Density-matrix conditions for a 12-site piece of the triangular lattice in the Hubbard model

The sites, with one orbital each, lie on a triangular grid:

   1   2   3
 4   5   6
   7   8   9  10
    11      12

The 21 nearest-neighbour bonds are 1–2–3, 4–5–6, 7–8–9–10, 1–4, 1–5, 2–5, 2–6, 3–6, 4–7, 5–7, 5–8, 6–8, 6–9, 7–11, 8–11, 9–12 and 10–12. The Hamiltonian is H = −t Σ hᵢⱼ + U Σ nᵢ↑nᵢ↓, where hᵢⱼ = Σσ (c†ᵢσ cⱼσ + h.c.) hops along a bond. Here t = −1 and U = 4, so energies are in units of |t|.

We bound E₀, the lowest energy of this finite lattice model with 14 electrons and any spin, by minimizing ⟨H⟩ under conditions that every two-electron density matrix obeys. The dual solutions are verified in interval arithmetic.

Bounds are rounded outwards (lower ones down, upper ones up). Gaps, gains and their percentages come from the printed numbers.

The one-electron levels are −2.181, −2, −1.547, −1.532, −1, −0.833, −0.347, 0, 1.247, 1.879, 2.244 and 4.070, so 14 free electrons close a shell below a gap of 0.347. The best determinant found, which breaks spin symmetry with |n↑ − n↓| up to 0.76, gives E₀ ≤ −3.303 and a Lanczos vector of spin 0 over 627,264 determinants gives E₀ ≤ −4.949, a correlation energy of 1.646.

Averaged over spin rotations and the four permutations of the sites that preserve H, the one- and two-electron density matrices have 2085 distinct entries, which fix ⟨H⟩ and are tied by ⟨Σnᵢ⟩ = 14 and ⟨c†c(Σnᵢ − 14)⟩ = 0. Condition D asks for ⟨A†A⟩ ≥ 0 for every combination A of products cc, which gives blocks of 78 singlet and 66 triplet pairs. Alone, it lets all 91 electron pairs take the ground state of two electrons with the one-body terms divided by 13. That energy is at least −0.3009 for a singlet and −0.3217 for a triplet, so E₀ ≥ 91×(−0.3217) = −29.2747. This puts 7.00 electrons in one orbital.

Q does the same for c†c†, and G for c†c less a constant, with 144 charge and 144 spin operators. T1 and T2 ask for ⟨A†A + AA†⟩ ≥ 0 with A made of ccc or of c†cc, in which three-electron terms cancel. Here their terms lie on at most two sites or on one of the 43 connected triples. Symmetry splits the blocks further.

conditions | largest block | seconds | E₀ ≥ | gap/correlation energy
DQ | 39 | 4.9 | −8.223 | 199%
DG | 66 | 10 | −6.171 | 74%
DQG | 66 | 10 | −5.779 | 50%
DQG + T1 | 100 | 14 | −5.607 | 40%
DQG + T2 terms within a bond | 70 | 11 | −5.765 | 50%
DQG + T2 terms on any two sites | 184 | 14 | −5.652 | 43%
DQG + T1 + T2 | 307 | 45 | −5.388 | 27%

The optima found violate the missing conditions by these lowest eigenvalues, for A with a unit vector of coefficients over distinct products of spin orbitals.

optimum | Q (singlet, triplet) | G (charge, spin) | T1 (spin ½, 3/2) | T2 (spin ½, 3/2)
D | −6.0, −2.5 | −42, −12 | −5.2, −2.3 | −36, −9.0
DQ | imposed | −0.39, −0.48 | −0.093, −0.044 | −0.49, −0.48
DG | −0.15, −0.025 | imposed | −0.075, −0.010 | −0.083, −0.033
DQG | imposed | imposed | −0.030, −0.0095 | −0.038, −0.021
DQG + T1 | imposed | imposed | imposed | −0.022, −0.017

A most violated T2 operator at the DQG optimum has 1%, 80% and 19% of its weight on one, two and three sites. Of the 0.391 that T1 and T2 gain together, T1 alone brings 44% and T2 within bonds 4%. Taking one block out of DQG lowers its unrounded bound by 0.521 for G's spin block, 0.328 for Q's singlets, 0.101 for D's singlets, 0.101 for G's charge block and 0.007 for Q's triplets, and by under 0.001 for D's triplets. Some of the uncertified optimal moments compare with the symmetry-averaged trial state's as follows.

moment | DQ | DQG | all five | trial state
⟨n₁⟩ | 1.190 | 1.172 | 1.173 | 1.222
⟨n₂⟩ | 1.156 | 1.167 | 1.160 | 1.125
⟨n₃⟩ | 1.105 | 1.095 | 1.089 | 1.070
⟨n₅⟩ | 1.242 | 1.263 | 1.274 | 1.310
⟨n₆⟩ | 1.158 | 1.169 | 1.175 | 1.177
⟨n₁↑n₁↓⟩ | 0.204 | 0.222 | 0.234 | 0.290
⟨n₂↑n₂↓⟩ | 0.179 | 0.228 | 0.234 | 0.216
⟨n₃↑n₃↓⟩ | 0.130 | 0.143 | 0.145 | 0.141
⟨n₅↑n₅↓⟩ | 0.251 | 0.308 | 0.332 | 0.381
⟨n₆↑n₆↓⟩ | 0.181 | 0.240 | 0.261 | 0.280
⟨h₁₂⟩ | −0.729 | −0.781 | −0.785 | −0.681
⟨h₁₄⟩ | −0.992 | −0.853 | −0.858 | −1.051
⟨h₁₅⟩ | −0.890 | −0.825 | −0.838 | −0.911
⟨h₂₃⟩ | −1.220 | −0.981 | −0.993 | −1.166
⟨h₂₅⟩ | −0.435 | −0.550 | −0.555 | −0.450
⟨S₁·S₂⟩ | −0.210 | −0.138 | −0.140 | −0.099
⟨S₁·S₄⟩ | −0.418 | −0.159 | −0.171 | −0.217
⟨S₁·S₅⟩ | −0.323 | −0.135 | −0.131 | −0.118
⟨S₂·S₃⟩ | −0.687 | −0.268 | −0.275 | −0.378
natural occupation 6 | 1.908 | 1.801 | 1.785 | 1.831
natural occupation 7 | 1.662 | 1.431 | 1.440 | 1.638
natural occupation 8 | 0.511 | 0.796 | 0.762 | 0.403
natural occupation 9 | 0.092 | 0.198 | 0.200 | 0.186

As the electron number N varies, the first three rungs give these lower bounds.

N | best determinant | trial spin | E₀ ≤ | DQ | DG | DQG | last gap/correlation energy
10 | −9.393 | 1 | −10.724 | −13.745 | −11.843 | −11.704 | 74%
11 | −8.367 | 1/2 | −9.913 | −13.580 | −11.278 | −11.111 | 77%
12 | −7.119 | 0 | −8.717 | −12.666 | −10.119 | −9.953 | 77%
13 | −5.356 | 1/2 | −7.038 | −10.863 | −8.378 | −8.179 | 68%
14 | −3.303 | 0 | −4.949 | −8.223 | −6.171 | −5.779 | 50%
15 | −0.525 | 1/2 | −2.148 | −5.013 | −3.488 | −2.819 | 41%
16 | 2.481 | 0 | 0.922 | −1.224 | −0.283 | 0.639 | 18%